Contact forces on a line: energy bounds for AAAABC with masses 3 : 2 : 4

Particles on a continuous line, at zero total momentum, have H = Σpᵢ²/2mᵢ − Σgᵢⱼ δ(xᵢ − xⱼ), with ħ = 1, masses m_A = 3, m_B = 2 and m_C = 4, and couplings g_AA = 0, g_AB = 1, g_AC = 0 and g_BC = 3. Like particles are bosons. Bound the bottom E of the spectrum of AAAABC, and test its stability.

Bounds given as decimals are rounded outwards (lower ones down, upper ones up), and decimal values of ε down. Percentages come from the printed numbers.

Pairs. If the kinetic energy is shared out as Σaᵢⱼpᵢⱼ², with pᵢⱼ conjugate to xᵢ − xⱼ, each attractive pair contributes at least −g²/4a. With μ the reduced mass, the naive a = 1/(10μ) drops the pairs' overall motion, and Hall and Post's a = (mᵢ + mⱼ)/(2μΣm) does not. Their optimized version also mixes spectators' momenta into each pᵢⱼ (particles are numbered alphabetically). Percentages are gaps to the best upper bound, relative to its size.
The attractive pairs AB and BC get a = (1/12, 3/40) and E ≥ 4 × (−3) − 30 = −42 (350%), or a = (25/216, 1/8) and E ≥ 4 × (−54/25) − 18 = −666/25 (185%). With p₁₅ = (p₁ − p₅)/2 − (77/268)(p₂ + p₃ + p₄) − (26/67)p₆ and p₅₆ = (p₅ − p₆)/2 − (1/18)(p₁ + p₂ + p₃ + p₄), the shares can be a = (0.26823, 0.36154), rounded down, and E ≥ −9.952 (6.6%).

Orderings. Cut space into the orderings of the particles, and split each contact's g into shares y and y′ for the two orderings that meet there. In one ordering, give the particles numbers u that step up by y from left to right. Completing the squares |∂ᵢΨ + 2mᵢuᵢΨ|², with Σmu shifted to 0, absorbs those shares and leaves the energy ε = −2[Σmu² − (Σmu)²/Σm], so E ≥ min ε. One choice is y = g/2. Another is Barta's, 2mᵢuᵢ = −∂ᵢ ln ψ for ψ = exp(−Σκᵢⱼ|xᵢ − xⱼ|) with κ = μg, and then ε is ψ's local energy. Mirror images are counted together.
Here κ = 0 (AA), 6/5 (AB), 0 (AC) and 4 (BC).
ordering | ε for y = g/2 | 2mu from ψ | its ε
AAAABC | −24 | −6/5, −6/5, −6/5, −6/5, 4/5, 4 | −78/25
AAAACB | −8 | −6/5, −6/5, −6/5, −6/5, −4, 44/5 | −558/25
AAABAC | −71/9 | −6/5, −6/5, −6/5, −8/5, 6/5, 4 | −18/5
AAABCA | −32 | −6/5, −6/5, −6/5, −8/5, 4, 6/5 | −18/5
AAACAB | −8/9 | −6/5, −6/5, −6/5, −4, −6/5, 44/5 | −558/25
AAACBA | −24 | −6/5, −6/5, −6/5, −4, 32/5, 6/5 | −66/5
AABAAC | −68/9 | −6/5, −6/5, −4, 6/5, 6/5, 4 | −174/25
AABACA | −68/9 | −6/5, −6/5, −4, 6/5, 4, 6/5 | −174/25
AABCAA | −32 | −6/5, −6/5, −4, 4, 6/5, 6/5 | −174/25
AACAAB | −8/9 | −6/5, −6/5, −4, −6/5, −6/5, 44/5 | −558/25
AACABA | −47/9 | −6/5, −6/5, −4, −6/5, 32/5, 6/5 | −66/5
ABAAAC | −47/9 | −6/5, −32/5, 6/5, 6/5, 6/5, 4 | −66/5
ABAACA | −47/9 | −6/5, −32/5, 6/5, 6/5, 4, 6/5 | −66/5
ACAAAB | −8/9 | −6/5, −4, −6/5, −6/5, −6/5, 44/5 | −558/25
BAAAAC | −8/9 | −44/5, 6/5, 6/5, 6/5, 6/5, 4 | −558/25
Halving is limited by AAABCA, where u = (0, 0, 0, 1/2, 2, 2) and E ≥ −2[57/2 − 15²/18] = −32 (243%). Barta's choice is limited by AAAACB, and gives E ≥ −558/25 (139%).

Best shares. Maximizing min ε, with y + y′ ≥ g at each contact, is a convex problem, whose solution is rounded here. The last column compares its multipliers with the orderings' probabilities in the best one-term trial state, each rounded so that they add up to 1.
ordering | y | ε | probability
AAAABC | 0, 0, 0, −0.02, 1.28 | −9.925 | 0.061 / 0.064
AAAACB | 0, 0, 0, −0.07, 1.72 | −9.916 | 0.081 / 0.057
AAABAC | 0, 0, −0.22, 1.02, 0.36 | −9.959 | 0.045 / 0.051
AAABCA | 0, 0, −0.24, 1.39, −0.36 | −9.875 | 0.111 / 0.144
AAACAB | 0, 0, −0.09, 0.07, 1.66 | −9.917 | 0.067 / 0.042
AAACBA | 0, 0, −0.16, 1.61, −0.66 | −9.978 | 0.125 / 0.136
AABAAC | 0, −0.43, 1.22, 0, 0.27 | −9.892 | 0.033 / 0.033
AABACA | 0, −0.44, 1.24, 0.26, −0.27 | −10.004 | 0.081 / 0.094
AABCAA | 0, −0.45, 1.5, −0.26, 0 | −9.937 | 0.135 / 0.178
AACAAB | 0, −0.1, 0.09, 0, 1.65 | −9.956 | 0.049 / 0.028
AACABA | 0, −0.18, 0.16, 1.45, −0.65 | −9.921 | 0.091 / 0.089
ABAAAC | −0.64, 1.43, 0, 0, 0.19 | −9.993 | 0.023 / 0.017
ABAACA | −0.64, 1.44, 0, 0.18, −0.19 | −10.054 | 0.055 / 0.047
ACAAAB | −0.11, 0.1, 0, 0, 1.64 | −9.899 | 0.030 / 0.015
BAAAAC | 1.64, 0, 0, 0, 0.11 | −9.960 | 0.013 / 0.005
So E ≥ −10.054, and with six decimals in y, E ≥ −9.943 (6.5%, 0.1 s).

Upper bounds. The state exp(−Σ c × gap between neighbours) is continuous if each rate c depends only on the two groups that the gap separates, and an ordering then has weight Π1/c, as does its mirror image.
Barta's ψ has c = 6/5 (A|AAABC), 44/5 (B|AAAAC), 4 (C|AAAAB), 12/5 (AA|AABC), 38/5 (AB|AAAC), 26/5 (AC|AAAB), 24/5 (BC|AAAA), 18/5 (AAA|ABC) and 32/5 (AAB|AAC), and the weighted mean of its ε gives E ≤ −42/5. Rates (2.1, 6.8, 6, 3.7, 7.4, 7, 5.5, 4.9, 7.5) give −9.226, and a sum of six such terms gives −9.339 (6.1 s).

Result. The same method bounds the fragments, whose energies are the break-up thresholds. For the whole cluster, −9.943 ≤ E ≤ −9.339. The thresholds obey E(AAABC) ≥ −8.907, E(AABC) + E(AA) ≥ −7.898, E(ABC) + E(AAA) ≥ −6.924 and E(AAAA) + E(BC) ≥ −6.000, and the rest are no lower than the last, so AAAABC is stable by at least 0.43.